Bounds on the magnetization curve of the spin-1 Heisenberg antiferromagnet on a 1/3-depleted simple cubic lattice, J = (1, 1/4, 2/3)

Spins 1 sit on an infinite simple cubic lattice with 1/3 of its sites removed. Its 3D cell has four sites (A1, A2, B1, B2), and B1(−1,0,0) is B1 shifted by (−1,0,0) cells. Each cell's eight bonds form three symmetry classes:
class 1, J₁ = 1: A1–B1, A1–B1(−1,0,0), A2–B2, A2–B2(−1,0,0) (making chains)
class 2, J₂ = 1/4: B1–B2, B1–B2(−1,0,0) (making chains)
class 3, J₃ = 2/3: A1–A2(0,0,−1), A1–A2(0,−1,−1) (making chains)
H = Σ J Sᵢ·Sⱼ − h Σ Sᶻᵢ counts each bond once, with ħ = 1. Bound the ground-state energy per site e at every h ≥ 0, and the field h* at which all spins become polarized.

Decimal bounds and ranges are rounded outwards (lower ends down, upper ends up). Gaps and the trial energy's size come from the rounded bounds.

Let c₁, c₂, c₃ be the mean of ⟨S·S⟩ over each class, and m that of ⟨Sᶻ⟩, which by site letter is m = (1/2)m(A) + (1/2)m(B). Then e = c₁ + (1/8)c₂ + (1/3)c₃ − hm. A piece with total spin T has Tᶻ ≤ T, so any rising line under its levels, plotted against T, is an operator inequality in Tᶻ. Averaged over the piece's symmetry copies, it holds for these means in any state. S₁, S₂, … are a piece's spins as listed, and a sum of spins shares its letter with its quantum number.

The bond A1–B1 has levels −2, −1, 1 at T = 0, 1, 2, so c₁ ≥ max[−2, m(A) + m(B) − 2, 2m(A) + 2m(B) − 3].
The bond B1–B2 likewise gives c₂ ≥ max[−2, 2m(B) − 2, 4m(B) − 3].
The bond A1–A2(0,0,−1) likewise gives c₃ ≥ max[−2, 2m(A) − 2, 4m(A) − 3].
(a) On the three-arm star {A1, B1, A2(0,0,−1), B1(−1,0,0)}, K = S₂+S₃+S₄ and T = S₁+K give S₁·K = (1/2)T(T+1) − (1/2)K(K+1) − 1. Its lowest level for each T is −2, −3, −4, −1, 3 at T = 0, 1, 2, 3, 4, and Tᶻ averages to 2m(A) + 2m(B). So
  2c₁ + c₃ ≥ max[−4, 6m(A) + 6m(B) − 10, 8m(A) + 8m(B) − 13].
(b) On the two-arm star {A1, B1, B1(−1,0,0)}, K = S₂+S₃ and T = S₁+K give S₁·K = (1/2)T(T+1) − (1/2)K(K+1) − 1. Its lowest level for each T is −2, −3, −1, 2 at T = 0, 1, 2, 3, and Tᶻ averages to m(A) + 2m(B). So
  2c₁ ≥ max[−3, 2m(A) + 4m(B) − 5, 3m(A) + 6m(B) − 7].
(c) On the square {A1, B2(−1,0,0), B1, B1(−1,0,0)} (opposite corners first), K = S₁+S₂, L = S₃+S₄ and T = K+L give K·L = (1/2)T(T+1) − (1/2)L(L+1) − (1/2)K(K+1). Its lowest level for each T is −6, −5, −3, 0, 4 at T = 0, 1, 2, 3, 4, and Tᶻ averages to m(A) + 3m(B). So
  2c₁ + 2c₂ ≥ max[−6, m(A) + 3m(B) − 6, 2m(A) + 6m(B) − 7, 3m(A) + 9m(B) − 9, 4m(A) + 12m(B) − 12].

Minimizing e under these, with c₁ ≤ 1, c₂ ≤ 1, c₃ ≤ 1, |m(A)| ≤ 1 and |m(B)| ≤ 1, gives a broken line:
h | optimal c₁, c₂, c₃ | optimal m(A), m(B) | e ≥
0 to 3/8 | −3/2, −3/2, −1 | 1/2, −1/6 | −97/48 − (1/6)h
3/8 to 25/24 | −3/2, −5/4, −1 | 1/2, 0 | −191/96 − (1/4)h
25/24 to 5/3 | −7/5, −11/10, −6/5 | 2/5, 1/5 | −31/16 − (3/10)h
5/3 to 10/3 | −5/4, −1/2, −3/2 | 1/4, 1/2 | −29/16 − (3/8)h
10/3 to 37/8 | −1, −1/2, −1 | 1/2, 1/2 | −67/48 − (1/2)h
37/8 to 425/72 | −1/2, 1/8, −1 | 1/2, 3/4 | −157/192 − (5/8)h
425/72 to 55/9 | −1/5, 1/5, −3/5 | 3/5, 4/5 | −3/8 − (7/10)h
above 55/9 | 1, 1, 1 | 1, 1 | 35/24 − h
As e is concave in h, and its slope is at least −1, only the corners need proof, each by a positive combination of the inequalities. For example:
  h = 0: e = (1/3)(2c₁ + c₃) + (5/24)c₁ + (1/8)(c₁ + c₂) ≥ −4/3 − 5/16 − 3/8 = −97/48
  h = 10/3: e = (11/24)(c₁ − m(A) − m(B)) + (1/3)(c₃ − 2m(A)) + (5/12)(c₁ − m(A) − 2m(B)) + (1/8)(c₁ + c₂ − m(A) − 3m(B)) ≥ −11/12 − 2/3 − 25/24 − 7/16 = −49/16
  h = 55/9: e = (4/9)(c₁ − 2m(A) − 2m(B)) + (1/8)(c₂ − 4m(B)) + (1/3)(c₃ − 4m(A)) + (5/18)(2c₁ − 3m(A) − 6m(B)) ≥ −4/3 − 3/8 − 1 − 35/18 = −335/72

Trial states give upper bounds. In the cone state the spins have azimuth 0° at A1, 180° at A2, 180° at B1, 0° at B2 in every cell, and one polar angle θ. So e ≤ −(35/24) sin²θ + (35/24) cos²θ − h cos θ, which is least at cos θ = (6/35)h, up to 1.
State 1 has A1 and B2 down and the rest up: c₁ = −1, c₂ = −1, c₃ = −1 and m = 0, so e ≤ −35/24.
State 2 has all spins up: c₁ = 1, c₂ = 1, c₃ = 1 and m = 1, so e ≤ 35/24 − h.

The pieces are added one at a time below. Gaps are relative to 1.458, the size of the trial energy at h = 0. The last column is what the inequalities allow once e is at most the trial energy, before that is rounded.
h | e ≥ from bonds | with (a) | with (b) | with (c) | e ≤ | gap | m over its saturated value
0 | −2.917 | −2.250 | −2.084 | −2.021 | −1.458 (state 1) | 39% | ≤ 0.49
1 | −2.917 | −2.334 | −2.334 | −2.240 | −1.544 (cone) | 48% | ≤ 0.60
2 | −2.917 | −2.625 | −2.625 | −2.563 | −1.801 (cone) | 52% | ≤ 0.70
3 | −3.042 | −3.042 | −3.000 | −2.938 | −2.229 (cone) | 49% | 0.06 to 0.78
4 | −3.542 | −3.542 | −3.459 | −3.396 | −2.829 (cone) | 39% | 0.20 to 0.87
5 | −4.042 | −4.042 | −3.959 | −3.943 | −3.601 (cone) | 23% | 0.34 to 0.95
6 | −4.709 | −4.709 | −4.584 | −4.575 | −4.541 (state 2) | 2.3% | 0.60 to 1.00

Above h = 55/9 the lower bound equals the polarized state's energy, so h* ≤ 55/9. The cone is lower than that state up to h = 35/6. Small tilts εu, with u = −3, 3, 2, −2 on A1, A2, B1, B2, do better. As Σ(uᵢ − uⱼ)² is 100, 32 and 72 by class, they change a cell's energy by ε²/2 times hΣSᵢuᵢ² − ΣJSᵢSⱼ(uᵢ − uⱼ)² = 26h − 156, which is negative for h < 6. So 6.000 ≤ h* ≤ 6.112.